Weighted clusters for the spin-1/2 J–Q model on the frustrated bilayer kagome lattice, J = (0.8, 1, 0.8), Q = 0.5

Spins 1/2 sit on the infinite frustrated bilayer kagome lattice. Its 2D cell has six sites (A1 to A6), and A3(−1,1) is A3 shifted by (−1,1) cells. Each cell's 27 bonds form three symmetry classes:
class 1, J₁ = 0.8: A1–A3, A1–A3(−1,1), A1–A5, A1–A5(0,1), A2–A4, A2–A4(1,−1), A2–A6, A2–A6(1,0), A3–A5, A3–A5(1,0), A4–A6, A4–A6(0,1) (in a layer, making separate nets)
class 2, J₂ = 1: A1–A4, A2–A3, A5–A6 (rungs, making dimers)
class 3, J₃ = 0.8: A1–A2, A1–A2(−1,1), A1–A6, A1–A6(0,1), A2–A5, A2–A5(1,0), A3–A4, A3–A4(1,−1), A3–A6, A3–A6(1,0), A4–A5, A4–A5(0,1) (diagonals between the layers, making a connected net)
H = Σ J Sᵢ·Sⱼ − Q Σ R counts each bond once, with Q = 0.5 and ħ = 1. Each cell has a term R on the rings A1–A2(−1,1)–A4–A3(−1,1), A1–A2–A4–A3, A1–A5–A4–A6, A1–A5(0,1)–A4–A6(0,1), A2–A5–A3–A6 and A2–A5(1,0)–A3–A6(1,0). On a ring 1–2–3–4, R = Π₁₂Π₃₄ + Π₁₄Π₂₃, with the singlet projector Πᵢⱼ = 1/4 − Sᵢ·Sⱼ. Bound the ground-state energy per site, e.

Bounds are rounded outwards (lower ones down, upper ones up), and a tiny safety margin can shift even round values. Gaps and percentages come from the printed numbers.

Let c₁, c₂, c₃ be the means of ⟨S·S⟩ over each class and r that of ⟨R⟩ over the rings. Then e = 1.6 c₁ + 0.5 c₂ + 1.6 c₃ − 0.5 r. One bond has S·S = −3/4, 1/4 at total spin 0, 1, with levels −0.6, 0.2 in classes 1 and 3; −0.75, 0.25 in class 2. R lies between 0 and 3/2. Term by term, e ≥ −4 × 0.6 − (3/2) × 0.75 = −3.5250.

Any state bounds e from above. These repeat a unit along the given cell vectors, perhaps with commuting or disjoint gates on top, so that interval arithmetic can evaluate them on the infinite lattice.
optimized unit | repeated by | e ≤
six unentangled spins | (1,0) (0,1) | −0.4156
one 12-site cluster | (1,0) (1,−2) | −0.5535
one 12-site cluster joined by three 4-site gates | (1,0) (1,−2) | −0.5801

For Anderson's cluster bound, spread one cell's total couplings, 9.6 for c₁, 3 for c₂, 9.6 for c₃ and −3 for r, over the matching terms in a cluster, to make an operator W. Averaged over its symmetry copies, ⟨W⟩ = 6e in the ground state, so e ≥ λ/6 for its lowest eigenvalue λ. The weights can be tuned, and other terms added with weights that cancel over equivalent places, since neither changes that average. These are six of 50 clusters tried with tuned weights, each the best trade-off of bound and simplicity in its size range, except V, picked as a weaker contrast:
I, a 6-site simplex: A1, A2, A3, A4, A5, A6
II, a 6-site simplex with two of its twelve neighbours: A1, A2, A3, A4, A5, A6, A5(1,0), A1(1,−1)
III, a class-2 bond with its eight neighbours: A1, A4, A2, A3, A5, A6, A5(0,1), A6(0,1), A2(−1,1), A3(−1,1)
IV, A1 with its nine neighbours and three further sites: A1, A3(−1,1), A5(0,1), A4, A2(−1,1), A6(0,1), A3, A5, A2, A6, A3(−1,0), A1(0,−1), A2(−1,0)
V, A1 with eight of its nine neighbours and four further sites: A1, A3, A5, A5(0,1), A3(−1,1), A2, A6, A6(0,1), A2(−1,1), A3(−1,0), A3(0,1), A5(1,0), A5(−1,1)
VI, A1 with its nine neighbours and six further sites: A1, A4, A3, A5, A5(0,1), A3(−1,1), A3(−1,0), A3(0,1), A5(1,0), A5(−1,1), A1(1,0), A1(−1,0), A2, A6, A6(0,1), A2(−1,1)

The table has certified lower bounds on e, with the number of free weights in brackets. The gap is from a row's best bound to the best trial state's energy, relative to 0.5176, that state's depth below the infinite-temperature energy −0.0625.
cluster | sites | bonds by class | equal weights | tuned weights | added pair terms | added four-site terms | gap | seconds
I | 6 | 6+3+6 | −0.8251 | none free | none free | none free | 47% | <0.1
II | 8 | 9+3+8 | −0.9181 | −0.8076 (10) | none free | −0.7580 (43) | 34% | 0.4
III | 10 | 12+5+12 | −0.7978 | −0.7250 (4) | none free | −0.7250 (13) | 28% | 1
IV | 13 | 16+6+16 | −0.8606 | −0.7197 (41) | −0.7132 (71) | not run | 26% | 32
V | 13 | 12+4+12 | −1.3211 | −0.8251 (5) | −0.8205 (11) | not run | 46% | 2
VI | 16 | 20+5+16 | −0.9037 | −0.7249 (10) | −0.7216 (23) | not run | 27% | 51
On IV, tuned weights close 50% of the gap from −0.8606 and added pair terms 2.3%. The 10 sites of III beat the 13 of V by 0.0955.

Number the sites of III from 1 to 10. Each row's terms share its weight evenly.
for | terms | equal weight | mean in a ground state of that W | tuned weight
c₁ | 1–4, 1–5, 1–7, 1–10, 2–3, 2–6, 2–8, 2–9 | 6.4 | −0.090 | 6.192
c₁ | 3–6, 4–5, 7–10, 8–9 | 3.2 | −0.319 | 3.408
c₂ | 1–2 | 0.6 | 0.250 | 1.908
c₂ | 3–4, 5–6, 7–8, 9–10 | 2.4 | 0.250 | 1.092
c₃ | 1–3, 1–6, 1–8, 1–9, 2–4, 2–5, 2–7, 2–10 | 6.4 | −0.090 | 6.192
c₃ | 3–5, 4–6, 7–9, 8–10 | 3.2 | −0.319 | 3.408
r | 1–3–2–4, 1–5–2–6, 1–7–2–8, 1–9–2–10 | −2 | 0.604 | −3.696
r | 3–5–4–6, 9–7–10–8 | −1 | 1.138 | 0.696
Equal weights let c₃ be −0.319 on 3–5 but −0.090 on the equivalent 1–3. Tuning gives these two terms the weights 0.85 and 0.77, and both means become −0.161 in a mixture of the tuned W's lowest states. For total Sᶻ = 0, 1, 2, 3, 4, W's lowest levels are −4.3501, −4.3501, −4.3501, −3.9520, 0.5460, and no other sector goes below the least of them. With these rounded weights, interval Cholesky factorization proves W ≥ −4.3502, so e ≥ −0.7251. The table's −0.7250 comes from a separate certificate, with the weights tuned to seven decimals.

The best lower bound is the table's entry for IV with added pair terms, whose certificate isn't printed. So −0.7132 ≤ e ≤ −0.5801, which is 0.1645 to 0.2976 below the unentangled state's −0.4156. Diagonalizing 18 sites with periods (1,1) (1,−2) gives an uncertified −0.6727.
uncertified mean | optimum of cluster IV | best trial state | difference × coefficient in e
c₁ | −0.1618 | −0.1506 | 0.0179
c₂ | 0.2500 | 0.2350 | −0.0075
c₃ | −0.1617 | −0.1331 | 0.0458
r | 0.6410 | 0.4876 | 0.0767
The last column adds up to 0.1329, which differs from cluster IV's gap of 0.1331 owing to rounding.

Retuning cluster IV, without added terms, at other values of Q gives these bounds, beside its uncertified means:
Q | e ≥ | c₁ | c₂ | c₃ | r
−0.1 | −0.4653 | −0.19 | 0.25 | −0.19 | 0.22
0.1 | −0.5155 | −0.17 | 0.11 | −0.17 | 0.31
0.3 | −0.5965 | −0.17 | 0.21 | −0.17 | 0.52
0.7 | −0.8534 | −0.16 | 0.25 | −0.16 | 0.68
0.9 | −0.9903 | −0.16 | 0.25 | −0.16 | 0.69
1.3 | −1.2681 | −0.15 | 0.25 | −0.15 | 0.70
Used as a trial state at another Q, the original ground state has energy e + (−r)(Q − 0.5), which can't be below that row's bound. Since e ≤ −0.5801, Q = 1.3 gives r ≤ (−1.2681 + 0.5801)/(−0.8) ≤ 0.860 and Q = −0.1 gives r ≥ (−0.4653 + 0.5801)/0.6 ≥ 0.191.